Order of two Bloch levels at Γ in a tetragonal lattice with space group P4₂/mnm

A particle in the infinite continuum has H = −∇² + V, with

V = −0.4 C₁ − 0.3 C₂ + 0.3 C₃
C₁ = cos 2z
C₂ = cos x cos z + cos y cos z
C₃ = sin x sin y cos 3z

The coordinates are the phases bᵢ·r of the cell's reciprocal basis, so ∇² = ∂x² + ∂y² + 0.25∂z², with energies in units of ħ²b₁²/2m. Reciprocal vectors G = (h, j, l) have integer entries, and |G|² = h² + j² + 0.25l².

At Bloch vector k = (0, 0, 0), sector A is even under (x, y, z) → (−y, −x, z) and (−x, −y, −z), and odd under (−x + π, y + π, z + π). Sector B is even under (y, x, z) and (−y + π, x + π, −z + π), and odd under (−x + π, y + π, z + π). Bound their lowest levels, E_A and E_B, and Δ = E_B − E_A.

Bounds are rounded outwards (lower ones down, upper ones up). Percentages, and bounds on Δ for this V, come from the printed numbers.

Term by term V ≥ −(0.4×1 + 0.3×2 + 0.3×1) = −1.3, and subdividing the cell proves V ≥ v = −1.01.

Sector A has symmetrized waves of kinetic energy 0.25, 1, 2, …, of which nine are needed.

function | kinetic energy t | mean square
f₁ = cos z | 0.25 | 1/2
f₂ = cos x + cos y | 1 | 1
f₃ = cos x cos 2z + cos y cos 2z | 2 | 1/2
f₄ = cos x cos y cos z | 2.25 | 1/8
f₅ = cos 3z | 2.25 | 1/2
f₆ = sin x sin y cos 2z | 3 | 1/8
f₇ = cos 2x cos z + cos 2y cos z | 4.25 | 1/2
f₈ = sin x sin y cos 4z | 6 | 1/8
f₉ = sin 2x sin y cos 3z + sin x sin 2y cos 3z | 7.25 | 1/4

C₁f₁ = (1/2) f₁ + (1/2) f₅
C₂f₁ = (1/2) f₂ + (1/2) f₃
C₃f₁ = (1/2) f₆ + (1/2) f₈
Vf₁ = −0.2 f₁ − 0.15 f₂ − 0.15 f₃ − 0.2 f₅ + 0.15 f₆ + 0.15 f₈
C₁f₂ = f₃
C₂f₂ = f₁ + 2 f₄ + (1/2) f₇
C₃f₂ = (1/2) f₉
Vf₂ = −0.3 f₁ − 0.4 f₃ − 0.6 f₄ − 0.15 f₇ + 0.15 f₉

So f₁ has energy θ = 0.25 − 0.2 = 0.05, and squared couplings (after normalization) w₂ = 0.15²×2 = 0.045, w₃ = 0.15² = 0.0225, w₅ = 0.2² = 0.04, w₆ = 0.15²/4 = 0.005625 and w₈ = 0.15²/4 = 0.005625. Orthogonal to f₁ and f₂, H ≥ t + v ≥ 2 − 1.01 = 0.99. So E = −0.072 is a lower bound if the Schur complement of H − E on f₁ and f₂ is nonnegative. Each other function lowers that by at most the product of its couplings over t + v − E, which leaves 1/2 × [[a, b], [b, c]], with
a = 0.122 − 0.0225/1.062 − 0.04/1.312 − 0.005625/2.062 − 0.005625/5.062 ≥ 0.0664
c = 2.144 − 0.16/1.062 − 0.09/1.312 − 0.0225/3.312 − 0.01125/6.312 ≥ 1.9161
|b| = |−0.3 − 0.06/1.062| ≤ 0.3565
As a > 0 and ac ≥ b², E_A ≥ −0.072. From above, f₁ + u f₂ has energy (0.05 − 0.6 u + 2 u²)/(1 + 2 u²), and u = 0.15 gives E_A ≤ 0.005.

Sector B starts at t = 0.25, 2, 2.25, …, of which eight are needed.

function | t | mean square
g₁ = sin z | 0.25 | 1/2
g₂ = cos x sin 2z + cos y sin 2z | 2 | 1/2
g₃ = sin 3z | 2.25 | 1/2
g₄ = sin x sin y sin 2z | 3 | 1/8
g₅ = cos x sin 4z + cos y sin 4z | 5 | 1/2
g₆ = sin x sin y sin 4z | 6 | 1/8
g₇ = sin 5z | 6.25 | 1/2
g₈ = sin x sin y sin 6z | 11 | 1/8

C₁g₁ = −(1/2) g₁ + (1/2) g₃
C₂g₁ = (1/2) g₂
C₃g₁ = −(1/2) g₄ + (1/2) g₆
Vg₁ = 0.2 g₁ − 0.15 g₂ − 0.2 g₃ − 0.15 g₄ + 0.15 g₆
C₁g₃ = (1/2) g₁ + (1/2) g₇
C₂g₃ = (1/2) g₂ + (1/2) g₅
C₃g₃ = (1/2) g₈
Vg₃ = −0.2 g₁ − 0.15 g₂ − 0.15 g₅ − 0.2 g₇ + 0.15 g₈

Here θ = 0.25 + 0.2 = 0.45, and w₂ = 0.15² = 0.0225, w₃ = 0.2² = 0.04, w₄ = 0.15²/4 = 0.005625 and w₆ = 0.15²/4 = 0.005625. Keeping g₁ and g₃, with E = 0.3777 below 2 − 1.01:
a = 0.0723 − 0.0225/0.6123 − 0.005625/1.6123 − 0.005625/4.6123 ≥ 0.03084
c = 1.8723 − 0.0225/0.6123 − 0.0225/3.6123 − 0.04/4.8623 − 0.005625/9.6123 ≥ 1.82051
|b| = |−0.2 − 0.0225/0.6123| ≤ 0.23675
As a > 0 and ac ≥ b², E_B ≥ 0.3777. From above, g₁ + u g₃ has energy (0.45 − 0.4 u + 2.25 u²)/(1 + u²), and u = 0.11 gives E_B ≤ 0.4281.

So far 0.3727 ≤ Δ ≤ 0.5001, which already puts A lower. Now let P project on a sector's n functions of least kinetic energy, listed above or not. Ritz's upper bound ignores the rest. Schur's lower bound keeps the couplings to them, but lowers V to −1.01 among them. Aronszajn's lowers W = V + 1.01 ≥ 0 to WP(PWP)⁻¹PW, and also bounds the second level, which Temple's inequality needs.

sector | n | Ritz (upper) | Schur | Aronszajn | Temple | (upper − best lower)/splitting | time
A | 1 | 0.05 | −0.22 | −0.18 | −0.70 | 51% | 5 ms
A | 4 | −0.016 | −0.059 | −0.054 | −0.086 | 8.5% | 5 ms
A | 9 | −0.0402 | −0.0420 | −0.0420 | −0.0489 | 0.40% | 4 ms
A | 20 | −0.041694 | −0.041712 | −0.041712 | −0.041870 | 0.0040% | 5 ms
A | 44 | −0.04170982 | −0.04170995 | −0.04170995 | −0.04171185 | 2.9×10⁻⁵% | 8 ms
B | 1 | 0.450 | 0.363 | 0.368 | 0.322 | 18% | 4 ms
B | 4 | 0.4106 | 0.4052 | 0.4052 | 0.4013 | 1.2% | 4 ms
B | 9 | 0.4081 | 0.4068 | 0.4068 | 0.4043 | 0.29% | 4 ms
B | 20 | 0.407103 | 0.407083 | 0.407083 | 0.406977 | 0.0045% | 6 ms
B | 45 | 0.40708500 | 0.40708496 | 0.40708496 | 0.40708466 | 8.9×10⁻⁶% | 8 ms

Hence 0.44879478 ≤ Δ ≤ 0.44879495, and A is lower. Among all the levels at this k (uncertified), E_A is band 2 and E_B is band 3.

First-order perturbation theory gives Δ = 0.4. Second order gives 0.05 − 0.045/0.75 − 0.0225/1.75 − 0.04/2 − 0.005625/2.75 − 0.005625/5.75 ≈ −0.0459 for A, which is provably too low, by about 0.93% of |Δ|. For B it gives 0.45 − 0.0225/1.75 − 0.04/2 − 0.005625/2.75 − 0.005625/5.75 ≈ 0.4141, which is provably too high, by about 1.6% of |Δ|.

With λV in place of V, the two unrounded second-order sums predict Δ ≈ 0.4 λ + 0.06 λ².

λ | predicted | certified Δ
−1 | −0.340 | [−0.333, −0.332]
0.25 | 0.104 | [0.103, 0.104]
0.5 | 0.215 | [0.213, 0.214]
1 | 0.460 | [0.448, 0.449]
2 | 1.04 | [0.936, 0.937]
4 | 2.56 | [1.72, 1.73]